Rabi-coupled bosons on the chain at filling 1

Each site of the infinite chain holds any number of bosons a and b, with n = n_a + n_b. A site has 2 neighbours.
H = −Σ_⟨ij⟩ K_ij + Σ u_i, with K_ij = a_i†a_j + b_i†b_j + h.c. and u = (5/2)n_a(n_a − 1) + (5/2)n_b(n_b − 1) + 10n_a n_b − (a†b + b†a).
Bound e, the lowest energy per site at mean density ⟨n⟩ = 1.

Bounds and percentage ranges are rounded outwards (lower ends down, upper ends up). Gaps and other percentages come from the printed numbers.

Anderson's bound writes H as a sum of overlapping cluster Hamiltonians h, each at least its lowest level. Single bonds need no chemical potential here. Each h conserves N = Σ n, so small N can be diagonalized (levels at or near the minimum are rounded down, to certified floors). For the tail of large N, h is bounded by a sum of one-site floors, since ±K_ij ≤ n_i + n_j, and minimizing over the composition, with a†b + b†a ≤ n, gives u ≥ (5/2)n² − (7/2)n.
A bond has h = −K₁₂ + ½(u₁ + u₂). On |b, b⟩, |a, b⟩, |a, a⟩, |b², 0⟩, |ab, 0⟩, |a², 0⟩ (symmetrized) it is [0, −½√2, 0, −2, 0, 0; −½√2, 0, −½√2, 0, −2, 0; 0, −½√2, 0, 0, 0, −2; −2, 0, 0, 5/2, −½√2, 0; 0, −2, 0, −½√2, 5, −½√2; 0, 0, −2, 0, −½√2, 5/2]. For N = 0…3 the lowest levels are 0, −1.5, −1.9154, −0.541. For whole n the floor is 1.25n² − 2.75n ≥ n − 2.5 on each end, so h ≥ N − 5, which is at least −1 from N = 4 on. So e ≥ −1.9154 ≥ −1.916.

For the star of bonds around a site, let h be 0.71u − 0.89n at the centre, plus the mean of 0.29u + 0.23n − K over its 2 neighbours. For N = 0…5 the lowest levels are 0, −1.872, −2.266, −2.3598, −1.912, −1.128. For whole n the floor is 1.775n² − 4.375n ≥ 0.92n − 3.52 on the centre and 0.3625n² − 0.8925n ≥ 0.92n − 2.175 on each of 2 tips, so h ≥ 0.92N − 7.87, which is at least −2.35 from N = 6 on. The stars add up to H with u replaced by u − 0.66n, so e ≥ 0.66 − 2.3598 ≥ −1.700.

Trial states bound e from above. The best Gutzwiller product of one-site states that was found has probabilities P(0), P(1), … ≈ 0.120, 0.762, 0.115, 0.003, <0.001, … with |⟨a⟩| = 0.52 and |⟨b⟩| = 0.52. From its unrounded amplitudes, on-site energy −0.191 and hopping −1.092 give e ≤ −1.283. Products of clusters of 2 sites, holding 1/2 of the bonds, give −1.374. A pair gas starts from n = 1 everywhere, each site in its lowest state, with energy −1. Exciting a bond to the normalized first-order correction to its two sites costs Δ = 6.643, with matrix element τ = 1.954. Let ψ be the square root of a distribution that excites disjoint bonds with weight y² each, y = 0.24. As ψ ≥ 0 and no off-diagonal element of H is positive, other hops can be dropped, and a bond that is excited with probability w adds at most w(Δ − 2τ/y). The monomer–dimer recursion gives w ≥ 0.04923. With 1 bond per site that adds at most −0.474, so e ≤ −1.474. Matrix-product states of bond dimension 2, 4, 8 and 12 give −1.440, −1.558, −1.561 and −1.562.

In the table, a cluster's bonds first have equal weights within a class, each with its share of its ends. Then each u, n and bond gets its own weight. The chemical potential is optimized for every entry. Sectors up to the listed N are certified one by one, on symmetric states, which hold the lowest level by Perron–Frobenius. An asterisk means that the tail's floor is reached, so a higher N could do better. Gaps from the reweighted bounds to −1.562 are relative to T = 1.10, the size of the hopping energy in the matrix-product state.
clusters | sites | N ≤ | states in the largest sector | e ≥ (equal) | e ≥ (reweighted) | gap | seconds
bonds | 2 | 18 | 670 | −1.916 | −1.916 | 32% | 0.3
stars | 3 | 7 | 416 | −1.725 | −1.700 | 13% | 0.2
4 consecutive sites | 4 | 10 | 9752 | −1.669 | −1.630 | 6.2% | 2
5 consecutive sites | 5 | 12 | 147322 | −1.642 | −1.600* | 3.5% | 81

For the 5 consecutive sites, leaving the weights of n, of u or of the bonds unoptimized gives −1.614, −1.637 or −1.629. With all weights free, also making equivalent sites agree on every P(n) up to n = 4 gives −1.599. Thus −1.599 ≤ e ≤ −1.562, and the Gutzwiller bound is too high by 25% to 29% of T.

With the hopping scaled by s, using reweighted 4 consecutive sites:
s | e ≥ | Gutzwiller e ≤
1/4 | −1.037 | −1.000
1/2 | −1.153 | −1.000
3/4 | −1.352 | −1.060
5/4 | −1.968 | −1.588
3/2 | −2.349 | −1.938
2 | −3.183 | −2.717
As e is concave in s, the true hopping energy at s = 1 is at least (−2.349 + 1.562)/0.5 = −1.574 and at most (−1.562 + 1.352)/0.25 = −0.84.